The C4–C5 π bond order in the p-benzosemiquinone anion from density matrices under an energy cap

The p-benzosemiquinone anion, C₆H₄O₂⁻, is the planar ring C(O)–CH–CH–C(O)–CH–CH, numbered 1 to 6 in that order, with O7 on C1 and O8 on C4. The ring atoms lie on a circle in the yz plane, with z pointing from its centre to C1 and numbers increasing from +z towards +y, and outside bonds are radial. Its bonds, and their symmetric copies, are C1–C2 = 1.45, C2–C3 = 1.38, C1–O7 = 1.27 and C–H = 1.09 Å. Ĥ is the Coulomb Hamiltonian of 9 π electrons (48 more are frozen) in 8 orbitals: π₁² π₂² π₃² π₄² π₅¹ of Hartree–Fock (ROHF) in cc-pVDZ, and the 3 virtual π combinations closest to the STO-3G space. Its rounded integrals define a finite-basis problem, not the continuum one. Energies are in mEh, with totals counted from E(ROHF) = −379.275 Eh. The spin-averaged Fock levels are π₁ −377 (18% each on C1 and C4), π₂ −325 (29% each on O7 and O8), π₃ −204 (27% each on O7 and O8), π₄ −198, π₅ 77 (18% each on O7 and O8), π₆ 409, π₇ 464 (32% each on C1 and C4) and π₈ 633 (19% each on C1 and C4). Percentages are uncertified weights of orbitals on atoms and, below, of vectors in excitations i → a of the ROHF determinant (only the largest are listed).

ψ is the lowest of 602 ²B₂g states (in D₂h), and A is the C4–C5 π bond order, ½(u†v + v†u) summed over spin, for their atomic p_x orbitals u and v, averaged over its D₂h images. Operators are projected on these states. Atomic orbitals are the valence STO-3G functions, projected on the active orbitals and Löwdin-orthogonalized. Enclose ⟨A⟩ in ψ by semidefinite programs over the 334 elements of the spin-averaged one- and two-electron density matrices, given the electron number N, the spin S and an upper bound U on the energy. Only the mean of S² is imposed, which is weaker than working in the state of largest S_z. Bounds are rounded outwards. Widths are taken from the printed bounds; other table entries, intermediate steps and diagnostics use unrounded values.

The one-electron matrix of A has the rounded eigenvalues −0.177 (×2), 0 (×4), 0.177 (×2). Filling the unrounded ones from either end with 5 up spins and 4 down spins gives A₋ = −0.71 ≤ A ≤ A₊ = 0.71. Shell by shell, ROHF gives 2×0.1316 (π₁) + 2×0.0497 (π₂) − 2×0.0203 (π₃) + 0.1113 (π₅) ≈ 0.433. Every state has ⟨O†O⟩ ≥ 0 for O ~ aa (D), a†a† (Q) and a†a (G), and ⟨O†O + OO†⟩ ≥ 0 for aaa (T1) and a†aa (T2). For O ~ a†a that keep its spin and spatial symmetry, the eigenstate ψ also obeys 6 Brillouin equations ⟨[Ĥ, O]⟩ = 0 (B) and, being the lowest, stability, ⟨[O†, [Ĥ, O]]⟩ ≥ 0 (St). So ⟨A⟩ lies between the extremes of A over all density matrices that pass these tests and have ⟨Ĥ⟩ ≤ U; no gap is needed. With U = −71.85, from full CI, verified dual solutions give these intervals, whose widths are in units of 0.00789, the distance from ROHF's 0.43322 to the uncertified true 0.42533:
conditions | largest block | seconds | energy ≥ | ⟨A⟩ | width
D and occupations ≤ 2 | 14 | 0.43 | −3260 | [−0.71, 0.71] | 180
DQ | 14 | 0.58 | −552 | [−0.20, 0.65] | 110
DQG | 20 | 1.0 | −99 | [0.32, 0.53] | 27
DQG + B | 20 | 0.97 | −99 | [0.36, 0.48] | 15
DQG + T1 + T2 | 144 | 24 | −78.1 | [0.37, 0.48] | 14
DQG + T1 + T2 + B | 144 | 23 | −78.1 | [0.403, 0.450] | 6.0

B removes 43% of the DQG width. It cannot raise the energy bound, since the relaxed set is closed under orbital rotations. T1 and T2 take the distance from that bound to U from 27.15 to 6.25, for which a square-root law predicts a width of 0.21×√(6.25/27.15) ≈ 0.10; it is 0.11. Keeping occupations between 0 and 2, DQG + B gives [0.32, 0.49] without D, [0.30, 0.59] without Q and [−0.19, 0.62] without G.

On states of this N and S, with the squares O†O sorted by O's spin, the DQG certificates read, with rounded multipliers, A − 0.32 ⪰ 0.00203(U − Ĥ) + squares, whose mean in ψ includes 39% from singlet G, 17% from triplet G and 16% from singlet D; and 0.53 − A ⪰ 0.00172(U − Ĥ) + squares, whose mean in ψ includes 32% from singlet G, 25% from triplet G and 19% from singlet Q. DQG's extreme one-electron density matrices (uncertified) differ most in:
element | of A | at the minimum | in ψ | at the maximum
π₃–π₇ | 0.101 | −0.262 | −0.036 | 0.191
π₂–π₅ | 0.088 | −0.081 | 0.065 | 0.271
π₂–π₈ | 0.056 | −0.116 | −0.015 | 0.076
π₁–π₇ | 0.046 | −0.051 | 0.022 | 0.095
The minimum has |⟨[Ĥ, O]⟩| = 200 for the rotation of π₃ into π₇, and a violated doublet T2 condition, led by a†(π₅) a(π₄) a(π₈). The maximum has |⟨[Ĥ, O]⟩| = 190 for the rotation of π₃ into π₇, and a violated doublet T2 condition, led by a†(π₆) a(π₇) a(π₅).

Looser caps give these intervals, beside the extremes over genuine states under the same cap:
cap U | all ²B₂g states (uncertified) | DQG | DQG + B | DQG + B + St
none | – | [−0.71, 0.71] | [−0.68, 0.68] | [−0.09, 0.67]
0 (ROHF) | [0.24, 0.59] | [0.21, 0.61] | [0.28, 0.55] | [0.28, 0.55]
−67.8 (CISD) | [0.383, 0.466] | [0.31, 0.54] | [0.36, 0.49] | [0.36, 0.49]
−71.85 (full CI) | [0.4242, 0.4265] | [0.32, 0.53] | [0.36, 0.48] | [0.36, 0.48]

Under the ROHF cap, DQG + B gives a narrower interval than perfect knowledge of which density matrices belong to states would. With no cap, B and St leave 54% of DQG's interval, and B alone 96%. Every interval contains the ROHF value, 0.4332, so the direction of the correlation shift is not decided.